Jaynes–Cummings–Hubbard model on the dice lattice at filling 2

Each site of the infinite dice lattice (a triangular array of A sites, with a B site in every triangle joined to its corners) holds any number of photons a, and one two-level atom with lowering operator σ, so that n = a†a + σ†σ counts excitations. An A site (1/3 of all) has 6 neighbours, and a B site has 3 neighbours.
H = −Σ_⟨ij⟩ K_ij + Σ u_i, with K_ij = a_i†a_j + h.c. and u = −100σ†σ − 200(a†σ + σ†a).
Bound e, the lowest energy per site at mean density ⟨n⟩ = 2.

Bounds and percentage ranges are rounded outwards (lower ends down, upper ends up), and the tail's coefficients down. Gaps and other percentages come from the printed numbers.

Anderson's bound writes H as a sum of overlapping cluster Hamiltonians h, each at least its lowest level. A chemical potential handles the density: replacing u by v = u + 72n shifts e by 144. Each h conserves N = Σ n, so small N can be diagonalized (levels at or near the minimum are rounded down, to certified floors). For the tail of large N, h is bounded by a sum of one-site floors, since ±K_ij ≤ n_i + n_j, and a tangent to the lower polariton, −50 − √(2500 + 40000n), gives u ≥ −866761/3324 − (40000/831)n.
A bond, from A to B, has h = −K₁₂ + (1/6)v₁ + (1/3)v₂. For N = 0…7 the lowest levels are 0, −61.392, −92.105, −95.92, −97.7565, −97.325, −95.624, −92.945, and none is below −89.494 from there to N = 11. For whole n the floor is 2.9775n − 43.46 ≥ 2.9n − 43.46 on A and 6.955n − 86.92 ≥ 2.9n − 86.92 on B, so h ≥ 2.9N − 130.38, which is at least −95.58 from N = 12 on. So e ≥ −144 + 2 × (−97.7565) ≥ −339.513.

Trial states bound e from above. The best Gutzwiller product of one-site states that was found has probabilities P(0), P(1), … ≈ <0.001, 0.135, 0.707, 0.150, 0.008, <0.001, … with |⟨a⟩| = 0.93 and |⟨σ⟩| = 0.32 on A, and <0.001, 0.103, 0.812, 0.083, 0.002, <0.001, … with |⟨a⟩| = 0.76 and |⟨σ⟩| = 0.27 on B. From its unrounded amplitudes, on-site energy −335.105 and hopping −2.844 give e ≤ −337.949. Products of clusters of 2 and 1 sites, holding 1/6 of the bonds, give −337.980. Those of 3 sites, holding 1/3 of the bonds, give −338.013.

In the table, a cluster's bonds first have equal weights within a class, each with its share of its ends. Then each u, n and bond gets its own weight. The chemical potential is optimized for every entry. Sectors up to the listed N are certified one by one, on symmetric states, which hold the lowest level by Perron–Frobenius. Gaps from the reweighted bounds to −338.013 are relative to T = 2.84, the size of the hopping energy in the cluster product.
clusters | sites | N ≤ | states in the largest sector | e ≥ (equal) | e ≥ (reweighted) | gap | seconds
bonds | 2 | 18 | 72 | −339.513 | −339.513 | 53% | 0.2
pairs of adjacent bonds | 3, 3 | 29 | 1712 | −339.051 | −338.947 | 33% | 8
4-rings | 4 | 24 | 9837 | −338.792 | −338.792 | 27% | 4

At the optimum the 4-site cluster has N = 8. Thus −338.792 ≤ e ≤ −338.013, and the Gutzwiller bound is too high by 2.2% to 30% of T.

With the hopping scaled by s, using reweighted bonds:
s | e ≥ | Gutzwiller e ≤
1/4 | −337.403 | −337.228
1/2 | −337.892 | −337.228
3/4 | −338.620 | −337.374
5/4 | −340.518 | −338.750
3/2 | −341.598 | −339.682
2 | −343.917 | −341.776
As e is concave in s, the true hopping energy at s = 1 is at least (−343.917 + 338.013)/1 = −5.904 and at most (−338.013 + 337.403)/0.75 < −0.813.